Lowest level of a quantum-well structure with 450 meV barriers

In this cross-section the outer rectangles reach to infinity. The inner columns are 6, 8 and 3 nm wide, and the inner rows, from the top, 8, 5 and 3 nm high.

  1    2    3    4    5
 [6]  [7]  [8]  [9]  10
 11  [12] [13] [14] [15]
 16  [17]  18  [19]  20
 21   22   23   24   25

Brackets mark the well material, with V = 0 and effective mass m = 0.025. Elsewhere V = 450 meV and m = 0.067. Bound the lowest level E of −∇·c∇ + V in the plane, where c = (38.1/m) meV·nm², and its binding energy below the continuum of the quantum wells. Then bound the probabilities of some well-occupied rectangles.

Bounds, including those on the binding energy and probabilities, are rounded outwards (lower ones down, upper ones up). Gaps, binding energies and the probabilities' ranges come from the printed bounds.

In meV and nm, c = 1524 in the well and 568.7 outside. Motion along any one column or row costs at least that line's one-dimensional lowest level ε.

line | well widths | ε ≥
column 1, 6, 11, 16, 21 | 8 nm | 80.3
column 2, 7, 12, 17, 22 | 16 nm | 31.4
column 3, 8, 13, 18, 23 | 13 nm | 42.4
column 4, 9, 14, 19, 24 | 16 nm | 31.4
column 5, 10, 15, 20, 25 | 5 nm | 136.2
row 1, 2, 3, 4, 5 | no well | 450
row 6, 7, 8, 9, 10 | unbounded | 0
row 11, 12, 13, 14, 15 | unbounded | 0
row 16, 17, 18, 19, 20 | 6 nm and 3 nm | 112.2
row 21, 22, 23, 24, 25 | no well | 450

The outermost lines put the continuum's edge between 80.393 and 80.394. With ε as the potential along the other axis, and the smaller c throughout, the adiabatic bound is E ≥ 47.9 by columns and 21.0 by rows. Hard walls around a 17×13 nm rectangle give E ≤ 1524×458π²/48841 ≤ 141.1, too high to show binding.

Hersch's method gives each shared border its own number p, and adds p∫ψ² over that border to the energy on one side and −p∫ψ² on the other, which changes nothing in total. Each rectangle then separates into intervals with these Robin coefficients at their ends (c∂ψ/∂n + pψ = 0), and E is at least the lowest rectangle's level. The table gives each interval's two coefficients and its ground state, with rounded constants and coordinates measured within the rectangle, and adds up the exact levels, each rounded down.

rectangle | x ends: ground state | y ends: ground state | level ≥
1 | (open, −40): exp(0.0703x) | (−465, open): exp(−0.818y) | 450 − 2.9 − 380.3 = 66.8
2 | (40, −5): cos(0.0925x − 0.65) | (−470, open): exp(−0.827y) | 450 + 4.8 − 388.5 = 66.3
3 | (5, 65): cos(0.110x − 0.080) | (−475, open): exp(−0.835y) | 450 + 6.9 − 396.8 = 60.1
4 | (−65, 450): sin(0.281(3−x) + 0.34) | (−495, open): exp(−0.870y) | 450 + 44.9 − 430.9 = 64.0
5 | (−450, open): exp(−0.791x) | (−125, open): exp(−0.220y) | 450 − 356.2 − 27.5 = 66.3
6 | (open, −145): exp(0.0951x) | (350, 465): cos(0.219y − 0.81) | −13.8 + 73.3 = 59.5
7 | (145, −20): cos(0.103x − 0.75) | (70, 470): sin(0.168(8−y) + 0.50) | 16.2 + 42.7 = 58.9
8 | (20, 180): cos(0.114x − 0.11) | (45, 475): sin(0.160(8−y) + 0.47) | 19.9 + 38.9 = 58.8
9 | (−180, 420): sin(0.131(3−x) + 0.44) | (10, 495): sin(0.148(8−y) + 0.43) | 26.2 + 33.5 = 59.7
10 | (−420, open): exp(−0.739x) | (−205, 125): cosh(0.361(8−y) + 0.71) | 450 − 310.3 − 74.2 = 65.5
11 | (open, −310): exp(0.545x) | (−135, −350): cosh(0.621y − 0.40) | 450 − 169.0 − 219.4 = 61.6
12 | (310, −5): cos(0.151x − 0.93) | (295, −70): sin(0.128y + 0.59) | 34.9 + 25.0 = 59.9
13 | (5, 140): cos(0.0982x − 0.033) | (435, −45): sin(0.172y + 0.54) | 14.6 + 44.9 = 59.5
14 | (−140, 250): sin(0.0916(3−x) + 0.51) | (350, −10): cos(0.176y − 0.92) | 12.7 + 47.1 = 59.8
15 | (−250, open): exp(−0.164x) | (410, 205): cos(0.258y − 0.81) | −41.1 + 101.1 = 60.0
16 | (open, −540): exp(0.950x) | (345, 135): cos(0.464y − 0.92) | 450 − 512.8 + 122.3 = 59.5
17 | (540, 160): sin(0.235x + 0.58) | (505, −295): sinh(0.127y + 0.40) | 83.8 − 24.5 = 59.3
18 | (−160, −135): cosh(0.311(8−x) − 1.0) | (345, −435): cosh(0.767y + 1.1) | 450 − 55.2 − 334.4 = 60.4
19 | (135, 225): cos(0.271x − 0.32) | (565, −350): sinh(0.183y + 0.54) | 112.1 − 51.1 = 61.0
20 | (−225, open): exp(−0.396x) | (295, −410): cosh(0.724y + 0.90) | 450 − 89.1 − 298.2 = 62.7
21 | (open, −320): exp(0.563x) | (open, −345): exp(0.607y) | 450 − 180.1 − 209.4 = 60.5
22 | (320, 315): sin(0.341x + 0.54) | (open, −505): exp(0.888y) | 450 + 66.0 − 448.5 = 67.5
23 | (−315, −310): cosh(0.563(8−x) − 2.1) | (open, −345): exp(0.607y) | 450 − 180.1 − 209.4 = 60.5
24 | (310, 365): cos(0.549x − 0.78) | (open, −565): exp(0.994y) | 450 + 171.1 − 561.4 = 59.7
25 | (−365, open): exp(−0.642x) | (open, −295): exp(0.519y) | 450 − 234.3 − 153.1 = 62.6

Hence E ≥ 58.8, set by rectangle 8. Subdividing tightens this. Each row below uses the optimal p on its grid for the lower bound, and Rayleigh–Ritz with piecewise biquadratic functions for the upper one. Those end in exponential tails.

parts per inner side | per open side | numbers p | lower | upper | gap/binding | time
1 | 1 | 40 | 59.51 | 66.45 | 37% | 10 ms
2 | 2 | 180 | 60.85 | 61.81 | 5.1% | 30 ms
4 | 4 | 760 | 61.24 | 61.48 | 1.3% | 0.1 s
8 | 8 | 3120 | 61.379 | 61.438 | 0.31% | 0.5 s
16 | 17 | 13284 | 61.417 | 61.434 | 0.090% | 2.7 s

It binds by 18.959 to 18.977 meV (the table divides by the first), where the adiabatic bound allows 32.5 and the certificate 21.6.

Add a potential ±v where the ground state has probability P. As a trial state it gives E(±v) ≤ E ± vP, so with E ≤ 61.434, Hersch's lower bounds on E(+v) and E(−v) confine P.

place | v | E(+v) ≥ | E(−v) ≥ | proved range of P | best trial state
8 | 5 | 62.821 | 59.871 | 27.7% to 31.3% | 29.5%
7 | 5 | 62.393 | 60.320 | 19.1% to 22.3% | 20.7%
13 | 5 | 62.164 | 60.562 | 14.6% to 17.5% | 16.0%
12 | 5 | 61.876 | 60.862 | 8.8% to 11.5% | 10.1%
the barrier | 5 | 61.581 | 61.174 | 2.9% to 5.2% | 4.1%